Sums of squares for a spin-½ chain with XX, YY and ZZ terms

Each site n ∈ ℤ has a spin ½, with Pauli matrices Xₙ, Yₙ, Zₙ, and

H = Σₙ [−XₙXₙ₊₁ − 1.5 YₙYₙ₊₁ − 0.75 ZₙZₙ₊₁].

Bound the ground-state energy per site, e, by writing H as a constant plus squares.

Bounds are rounded outwards (lower ones down, upper ones up), but values after ≈ are rounded to the nearest. Gaps come from the printed numbers.

Term by term, e ≥ −3.25. Anticommuting terms do better: (−X₁X₂ − 1.5Y₂Y₃)² = 3.25, which leaves −0.75Z₁Z₂, so e ≥ −0.75 − √3.25 ≥ −2.553.

A square A†A has a nonnegative mean, and a Pauli string's lies in [−1, 1]. Write ≃ for equality once summed over translates.
A = 1 − X₁X₂ − Y₁Y₂ − Z₁Z₂ has A†A = 4 − 4X₁X₂ − 4Y₁Y₂ − 4Z₁Z₂.
B = 3 − 3Y₁Y₂ − X₂X₃ has B†B = 19 − 18Y₁Y₂ − 6X₂X₃ ≃ 19 − 6X₁X₂ − 18Y₁Y₂.
The summand of H is then ≃ (3/16) A†A + (1/24) B†B − 37/24, so e ≥ −37/24 ≈ −1.5417.

A better choice:
C = 12 − 12Y₁Y₂ − Z₁Z₂ − 8X₂X₃ − 5Z₂Z₃ has C†C = 378 − 24X₁X₂ − 288Y₁Y₂ − 24Z₁Z₂ − 192X₂X₃ − 80Y₂Y₃ − 120Z₂Z₃ + 10Z₁Z₃ ≃ 378 − 216X₁X₂ − 368Y₁Y₂ − 144Z₁Z₂ + 10Z₁Z₃.
D = 6 − 4X₁X₂ − 6Y₁Y₂ − 4Z₁Z₂ + Z₂Z₃ has D†D = 105 − 96X₁X₂ − 104Y₁Y₂ − 96Z₁Z₂ + 12Z₂Z₃ − 8Z₁Z₃ ≃ 105 − 96X₁X₂ − 104Y₁Y₂ − 84Z₁Z₂ − 8Z₁Z₃.
The summand of H is then ≃ (1/360) C†C + (1/240) D†D − 119/80 − (2/45) Y₁Y₂ + (1/180) Z₁Z₃, so e ≥ −119/80 − 2/45 − 1/180 = −123/80 ≈ −1.5375.

Matrix-product states of bond dimension χ give e ≤ −1.49999 (χ = 2), −1.51275 (χ = 4) and −1.51280 (χ = 8 to 32). From its unrounded means, the best has ⟨C†C⟩ = 5.76 and ⟨D†D⟩ = 0.65. With their weights these contribute 0.0160 + 0.0027 = 0.0187 to its excess of about 0.0247 over −123/80, and the leftover strings the rest. The best product state found has −1.50000, which puts the correlation energy at about 0.01280. Gaps to −1.51280 below are fractions of that.

A semidefinite program finds the best squares built from all strings, of limited length, in a window of sites, with leftover terms of H bounded by their size:

most factors | most sites spanned | window | strings | e ≥ | gap | time
1 | 1 | 4 | 13 | −3.25 | 136× | 0.01 s
1 | 1 | 12 | 37 | −3.25 | 136× | 0.01 s
2 | 2 | 4 | 40 | −1.531 | 142% | 0.01 s
2 | 2 | 10 | 112 | −1.5193 | 51% | 0.04 s
2 | 3 | 6 | 100 | −1.5181 | 41% | 0.04 s
3 | 3 | 4 | 112 | −1.531 | 142% | 0.03 s
3 | 3 | 6 | 208 | −1.5150 | 17% | 0.1 s
2 | 3 | 10 | 184 | −1.5164 | 28% | 0.2 s
3 | 3 | 8 | 304 | −1.51317 | 2.9% | 0.7 s
3 | 3 | 12 | 496 | −1.51296 | 1.3% | 5 s
3 | 4 | 6 | 397 | −1.5150 | 17% | 0.5 s
4 | 4 | 6 | 640 | −1.5150 | 17% | 2 s

So −1.51296 ≤ e ≤ −1.51280. The lower bound comes from the row (3, 3, 12), by a separate certificate that is not printed.

uncertified mean | best row's optimum | trial state
XₙXₙ₊₁ | 0.109 | 0.106
YₙYₙ₊₁ | 0.986 | 0.987
ZₙZₙ₊₁ | −0.100 | −0.099
ZₙZₙ₊₂ | −0.028 | −0.027